A wire network of nine cells at flux 1/4 per square

· 1 · · ·
· 2 3 · ·
· 4 5 6 7
8 9 · · ·

Equal digits mark the unit squares of one cell, and thin wires follow the cells' outlines. With f = 1/4 flux quanta per square, bound the lowest eigenvalue λ of (−i d/ds − a)², where a is the vector potential along a wire and junctions are Kirchhoff. In a superconductor, λ sets the Little–Parks shift of Tc.

Bounds are rounded outwards (lower ones down, upper ones up). Percentages come from the printed bounds.

From the picture's lower left corner, the junctions are at A(1, 3), B(2, 3), C(1, 2), D(2, 2), E(3, 2), F(4, 2), G(1, 1), H(2, 1), I(3, 1), J(4, 1), K(1, 0). A ring of length P whose flux is δ from an integer costs at least (2πδ/P)². Share out each wire's kinetic energy among rings:

cells enclosed | wires | P | flux | level | share | share×level ≥
1 | AB AB′ | 4 | 1/4 | π²/64 | 3/5 | 0.092
3 | BD BE DE | 4 | 1/4 | π²/64 | 2/5 | 0.061
6 | EF EI FJ IJ | 4 | 1/4 | π²/64 | 1/10 | 0.015
7 | FJ FJ′ | 4 | 1/4 | π²/64 | 1/2 | 0.077
8 | GK GK′ | 4 | 1/4 | π²/64 | 2/5 | 0.061
9 | GH GK HK | 4 | 1/4 | π²/64 | 1/10 | 0.015
1, 2 | AB′ AC BD CD | 6 | 1/2 | π²/36 | 3/10 | 0.082
2, 3 | AB AC BE CD DE | 6 | 1/2 | π²/36 | 1/5 | 0.054
2, 4 | AB AC BD CG DH GH | 6 | 1/2 | π²/36 | 1/10 | 0.027
3, 5 | BD BE DH EI HI | 6 | 1/2 | π²/36 | 1/5 | 0.054
4, 5 | CD CG DE EI GH HI | 6 | 1/2 | π²/36 | 1/10 | 0.027
4, 9 | CD CG DH GK HK | 6 | 1/2 | π²/36 | 2/5 | 0.109
5, 6 | DE DH EF FJ HI IJ | 6 | 1/2 | π²/36 | 3/10 | 0.082
6, 7 | EF EI FJ′ IJ | 6 | 1/2 | π²/36 | 2/5 | 0.109
8, 9 | GH GK′ HK | 6 | 1/2 | π²/36 | 2/5 | 0.109
1, 2, 3, 4, 5, 6 | AB′ AC BE CG EF FJ GH HI IJ | 12 | 3/2 | π²/144 | 1/10 | 0.006
2, 3, 4, 5, 8, 9 | AB AC BE CG EI GK′ HI HK | 12 | 3/2 | π²/144 | 1/10 | 0.006

No wire's shares may exceed 1 in all, and each wire collects share×level from every ring through it. The phase θ is for later.

wire | cells beside it | ℓ | θ = 2πf∫x dy | share used | cost per probability
AB | 1, 2 | 1 | 0 | 1 | 0.092 + 0.054 + 0.027 + 0.006 = 0.179
AB′ | 1 | 3 | −π/2 | 1 | 0.092 + 0.082 + 0.006 = 0.180
AC | 2 | 1 | −π/2 | 4/5 | 0.082 + 0.054 + 0.027 + 0.006 + 0.006 = 0.175
BD | 2, 3 | 1 | −π | 1 | 0.061 + 0.082 + 0.027 + 0.054 = 0.224
BE | 3 | 2 | −3π/2 | 1 | 0.061 + 0.054 + 0.054 + 0.006 + 0.006 = 0.181
CD | 2, 4 | 1 | 0 | 1 | 0.082 + 0.054 + 0.027 + 0.109 = 0.272
CG | 4 | 1 | −π/2 | 4/5 | 0.027 + 0.027 + 0.109 + 0.006 + 0.006 = 0.175
DE | 3, 5 | 1 | 0 | 1 | 0.061 + 0.054 + 0.027 + 0.082 = 0.224
DH | 4, 5 | 1 | −π | 1 | 0.027 + 0.054 + 0.109 + 0.082 = 0.272
EF | 6 | 1 | 0 | 9/10 | 0.015 + 0.082 + 0.109 + 0.006 = 0.212
EI | 5, 6 | 1 | −3π/2 | 9/10 | 0.015 + 0.054 + 0.027 + 0.109 + 0.006 = 0.211
FJ | 6, 7 | 1 | −2π | 1 | 0.015 + 0.077 + 0.082 + 0.006 = 0.180
FJ′ | 7 | 3 | −5π/2 | 9/10 | 0.077 + 0.109 = 0.186
GH | 4, 9 | 1 | 0 | 4/5 | 0.015 + 0.027 + 0.027 + 0.109 + 0.006 = 0.184
GK | 8, 9 | 1 | −π/2 | 9/10 | 0.061 + 0.015 + 0.109 = 0.185
GK′ | 8 | 3 | 0 | 9/10 | 0.061 + 0.109 + 0.006 = 0.176
HI | 5 | 1 | 0 | 4/5 | 0.054 + 0.027 + 0.082 + 0.006 + 0.006 = 0.175
HK | 9 | 2 | −π | 1 | 0.015 + 0.109 + 0.109 + 0.006 = 0.239
IJ | 6 | 1 | 0 | 9/10 | 0.015 + 0.082 + 0.109 + 0.006 = 0.212

The cheapest wire bounds the whole, so λ ≥ 0.175, set by AC, CG and HI. From above, London's trial state has constant modulus. If its phase winds (0, 0, 0, 1, 0, 0, 0, 0, 0) times around the cells, its loop currents 2πj obey Kirchhoff's equations, with lengths as resistances and winding − flux as the source:

4j₁ − j₂ = −1/4
−j₁ + 4j₂ − j₃ − j₄ = −1/4
−j₂ + 4j₃ − j₅ = −1/4
−j₂ + 4j₄ − j₅ − j₉ = 1 − 1/4
−j₃ − j₄ + 4j₅ − j₆ = −1/4
−j₅ + 4j₆ − j₇ = −1/4
−j₆ + 4j₇ = −1/4
4j₈ − j₉ = −1/4
−j₄ − j₈ + 4j₉ = −1/4

Thus j ≈ (−0.0809, −0.0735, −0.1007, 0.1376, −0.0794, −0.1045, −0.0886, −0.0742, −0.0466), and Σj×(right side) ≈ 0.2653. Times 4π², over the total length 27, this gives λ ≤ 0.3880. The windings (0, 0, 0, 0, 1, 0, 0, 0, 0) give the next-lowest value, 0.3992.

Solving on each wire gives an exact count. The levels below k² number Σ⌊kℓ/π⌋ plus the negative pivots of the Hermitian matrix with diagonal Σ cot kℓ and off-diagonals −Σexp(iθ)/sin kℓ.

Here every kℓ is below π, so only the pivots count.

k | pivots, A to K | count
0.5477 | 3.21, 2.26, 3.02, 3.95, 3.87, 2.25, 3.29, 3.45, 2.75, 0.213, 0.0035 | 0
0.5478 | 3.21, 2.26, 3.02, 3.95, 3.87, 2.25, 3.28, 3.45, 2.74, 0.211, −0.0014 | 1

The count gives 0.29997 ≤ λ ≤ 0.30009. The rings reach 58% of that upper bound, and London's exceeds it by 29%.

The three methods at this and other fields:

flux f | rings' bound, best shares | λ | London's bound | windings
1/12 | 0.0291 | 0.0500 to 0.0501 | 0.0506 | (0, 0, 0, 0, 0, 0, 0, 0, 0)
1/6 | 0.102 | 0.187 to 0.188 | 0.203 | (0, 0, 0, 0, 0, 0, 0, 0, 0)
1/4 | 0.184 | 0.29997 to 0.30009 | 0.388 | (0, 0, 0, 1, 0, 0, 0, 0, 0)
1/3 | 0.137 | 0.415 to 0.416 | 0.521 | (0, 1, 0, 0, 1, 0, 0, 0, 0)
5/12 | 0.217 | 0.479 to 0.480 | 0.567 | (0, 1, 0, 0, 1, 0, 0, 0, 1)
1/2 | 0.323 | 0.479 to 0.480 | 0.565 | (0, 1, 0, 0, 1, 0, 1, 0, 1)